Can one electron bind five equal nuclei as a bow tie? Bounding the critical charge with a few certificates

An electron moves around these fixed nuclei, whose positions in bohr are R times these (x, y, z):
  1: charge 1 at (0, 0, 0)
  2: charge 1 at (0.87, 0.4, 0)
  3: charge 1 at (0.87, −0.4, 0)
  4: charge 1 at (−0.87, 0.4, 0)
  5: charge 1 at (−0.87, −0.4, 0)
E(R) is the ground-state energy. In atomic units, without the constant repulsion between the nuclei, H = −∇²/2 + V, where V is the sum over the nuclei of −(charge)/(distance from the nucleus). Write Δ for ∇².

The nuclei repel with an energy C/R, where C, the sum of their inverse distances at R = 1, is just over 8.871. If every nucleus has charge Z ≤ 2 instead, and all distances are divided by Z, the total energy is Z²(E(R) + ZC/R). An atom and bare nuclei far apart have −Z²/2. So the shape is bound only if
  ZC < −R(E(R) + 1/2).
Variational calculations with many Gaussians find the right side largest near R = 3, where E ≈ −1.9474 makes it 4.342 (computed). So the condition can be met up to about Z = 0.489. The task is to prove, without a basis set, that the right side is at most K = 4.5 for every R up to 10.

A few values of R are enough. With lengths in units of R, R²H is the kinetic energy plus R times a fixed potential, so R²E(R) is a minimum of linear functions of R. It is therefore concave, and lies above its chords. It is 0 at R = 0. The claim is that it lies above the parabola −R²/2 − KR. If a proved bound E ≥ e puts it above by a margin
  m = R²(1/2 + e) + KR,
call √(2m) that point's radius. The chord between two points R₁ < R₂ stays above the parabola if R₂ − R₁ is at most the sum of their radii, since the tangent from each point touches the parabola one radius away. So it is enough to cover the range from 0 to 10 with intervals of these radii, the last of them centred at 10 or beyond.

The local energy of φ = exp(−S) is
  W = Hφ/φ = V + ΔS/2 − |∇S|²/2.
For any state ψ, integration by parts gives ⟨ψ|H − W|ψ⟩ = ∫|∇ψ − ψ∇φ/φ|²/2 ≥ 0, so E ≥ inf W (Barta's inequality). Here S must be finite inside the region. It may have cusps, but no kink across a surface, which would add a delta function to W. “Proved” means that W ≥ the bound was verified for all configurations by interval arithmetic on boxes, with 1/r as a coordinate far away, and with each pole bounded through its coefficient. Proved bounds on E, and their radii, are rounded down.

Terms that are alike share a coefficient, and are written as sums:
  Σ is over all the nuclei
  Σ_A is over nucleus 1
  Σ_B is over nuclei 2, 3, 4 and 5
  Σ_K is over the pairs (2, 3) and (4, 5), 0.80R apart
  Σ_L is over the pairs (1, 2), (1, 3), (1, 4) and (1, 5), 0.96R apart
Inside a sum, a is the electron's distance from the first nucleus and b from the second. So |∇a| = 1 and Δa = 2/a, and c = ∇a·∇b is the cosine of the angle between the directions to the two nuclei. Also r² = x² + y² + z².

Each new term in S comes from a scan of simple ones, with constants sized from the charges and the variational calculation at that R. Every candidate in turn is added, with all the coefficients roughly optimized, and one is picked by how much of the gap to the computed E it closes, with a penalty for its length. The other candidates shown are sampled afterwards, favouring those that gain, but leaving out any that beat it or nearly tie.

Round 1. Try R = 1. There E ≈ −4.26 (computed), which would allow a radius of 1.2. With only the terms Σ_A(a) and Σ_B(a), S loses too much of the margin. Try about 25 candidates for another term, including these:
  term | best bound | radius
  1/Σ(1/(2 + a)) | −4.50 | 1.0
  ln(Σ(exp(−0.5a))) | −4.49 | 1.0
  ln(Σ(exp(−0.8a))) | −4.45 | 1.0
  ln(2 Σ_A(exp(−1.2a)) + Σ_B(exp(−1.2a))) | −4.35 | 1.1
Keep ln(2 Σ_A(exp(−1.2a)) + Σ_B(exp(−1.2a))).
With S = −0.2 Σ_A(a) + 0.18 Σ_B(a) − 1.7 ln(2 Σ_A(exp(−1.2a)) + Σ_B(exp(−1.2a))), E ≥ −4.38 is proved.
So m = 1²(1/2 − 4.38) + 4.5×1 ≈ 0.620, and the radius is at least 1.11, which reaches from 0 to 2.11. The intervals now reach R = 2.11.

Round 2. Step beyond the intervals by about the last radius, and try R = 3. There E ≈ −1.947 (computed), which would allow a radius of 0.98. The terms so far give at best −2.077 (computed), which loses too much of the margin. Try about 110 candidates for another term, including these:
  term | best bound | radius
  Σ_K(1/(5 + ab)) | −2.060 | none
  ln(2 Σ_A(exp(−0.8a)) + Σ_B(exp(−0.8a))) | −1.989 | 0.44
  Σ_B(ln(5 + a)) | −2.039 | none
Keep ln(2 Σ_A(exp(−0.8a)) + Σ_B(exp(−0.8a))). That is still too low, so try about 110 candidates for another term, including these:
  term | best bound | radius
  y²/√(5 + r²) | −1.985 | 0.52
  Σ_A(√(5 + a²)) | −1.973 | 0.70
  ln(Σ(1/(5 + a)²)) | −1.978 | 0.63
  y²/√(2 + r²) | −1.985 | 0.52
Keep Σ_A(√(5 + a²)).
With S = −0.23 Σ_A(a) − 0.016 Σ_B(a) + 0.32 ln(2 Σ_A(exp(−1.2a)) + Σ_B(exp(−1.2a))) − 2.4 ln(2 Σ_A(exp(−0.8a)) + Σ_B(exp(−0.8a))) + 0.4 Σ_A(√(5 + a²)), E ≥ −1.979 is proved.
So m = 3²(1/2 − 1.979) + 4.5×3 ≈ 0.189, and the radius is at least 0.61, which reaches from 2.39 to 3.61. That leaves a hole between 2.11 and 2.39.

Round 3. Try R = 2.3, inside the hole. There E ≈ −2.373 (computed), which would allow a radius of 0.94.
With S = −0.35 Σ_A(a) − 0.03 Σ_B(a) + 0.23 ln(2 Σ_A(exp(−1.2a)) + Σ_B(exp(−1.2a))) − 2.7 ln(2 Σ_A(exp(−0.8a)) + Σ_B(exp(−0.8a))) + 0.5 Σ_A(√(5 + a²)), E ≥ −2.408 is proved.
So m = 2.3²(1/2 − 2.408) + 4.5×2.3 ≈ 0.257, and the radius is at least 0.71, which reaches from 1.59 to 3.01. The intervals now reach R = 3.61.

Round 4. Step beyond the intervals by about the last radius, and try R = 4.2. There E ≈ −1.522 (computed), which would allow a radius of 1.3. The terms so far give at best −1.553 (computed), which loses too much of the margin. Try about 90 candidates for another term, including these:
  term | best bound | radius
  Σ_L((a − b)²/(a + b)²) | −1.550 | 0.87
  y²/(5 + r²)² | −1.552 | 0.83
  ln(0.5 Σ_A(exp(−a)) + Σ_B(exp(−a))) | −1.541 | 1.0
Keep ln(0.5 Σ_A(exp(−a)) + Σ_B(exp(−a))).
With S = −0.076 Σ_A(a) + 0.067 Σ_B(a) + 0.22 ln(2 Σ_A(exp(−1.2a)) + Σ_B(exp(−1.2a))) − 2.1 ln(2 Σ_A(exp(−0.8a)) + Σ_B(exp(−0.8a))) + 0.05 Σ_A(√(5 + a²)) + 0.25 ln(0.5 Σ_A(exp(−a)) + Σ_B(exp(−a))), E ≥ −1.544 is proved.
So m = 4.2²(1/2 − 1.544) + 4.5×4.2 ≈ 0.484, and the radius is at least 0.98, which reaches from 3.22 to 5.18. The intervals now reach R = 5.18.

Round 5. Step beyond the intervals by about the last radius, and try R = 6. There E ≈ −1.201 (computed), which would allow a radius of 1.9.
With S = −0.006 Σ_A(a) + 0.043 Σ_B(a) + 0.29 ln(2 Σ_A(exp(−1.2a)) + Σ_B(exp(−1.2a))) − 2.1 ln(2 Σ_A(exp(−0.8a)) + Σ_B(exp(−0.8a))) + 0.007 Σ_A(√(5 + a²)) + 0.3 ln(0.5 Σ_A(exp(−a)) + Σ_B(exp(−a))), E ≥ −1.215 is proved.
So m = 6²(1/2 − 1.215) + 4.5×6 ≈ 1.26, and the radius is at least 1.58, which reaches from 4.42 to 7.58. The intervals now reach R = 7.58.

Round 6. Step beyond the intervals by about the last radius, and try R = 9. There E ≈ −0.964 (computed), which would allow a radius of 2.4.
With S = 0.031 Σ_A(a) + 0.04 Σ_B(a) + 0.256 ln(2 Σ_A(exp(−1.2a)) + Σ_B(exp(−1.2a))) − 2.1 ln(2 Σ_A(exp(−0.8a)) + Σ_B(exp(−0.8a))) − 0.02 Σ_A(√(5 + a²)) + 0.4 ln(0.5 Σ_A(exp(−a)) + Σ_B(exp(−a))), E ≥ −0.971 is proved.
So m = 9²(1/2 − 0.971) + 4.5×9 ≈ 2.35, and the radius is at least 2.16, which reaches from 6.84 to 11.16. The intervals now reach R = 11.16.

Round 7. The end of the range needs a certificate of its own, so try R = 10. There E ≈ −0.918 (computed), which would allow a radius of 2.5.
With S = 0.023 Σ_A(a) + 0.03 Σ_B(a) + 0.25 ln(2 Σ_A(exp(−1.2a)) + Σ_B(exp(−1.2a))) − 2.1 ln(2 Σ_A(exp(−0.8a)) + Σ_B(exp(−0.8a))) − 0.02 Σ_A(√(5 + a²)) + 0.4 ln(0.5 Σ_A(exp(−a)) + Σ_B(exp(−a))), E ≥ −0.921 is proved.
So m = 10²(1/2 − 0.921) + 4.5×10 ≈ 2.90, and the radius is at least 2.4, which reaches from 7.6 to 12.4. The intervals now reach R = 12.4.

These 7 certificates prove E(R) ≥ −1/2 − 4.5/R for all R ≤ 10. So at none of those sizes can one electron bind this shape if 0.508 ≤ Z ≤ 2, where the lower end is just over K/C. In particular, H₅⁴⁺ is not bound in this shape at any of these sizes.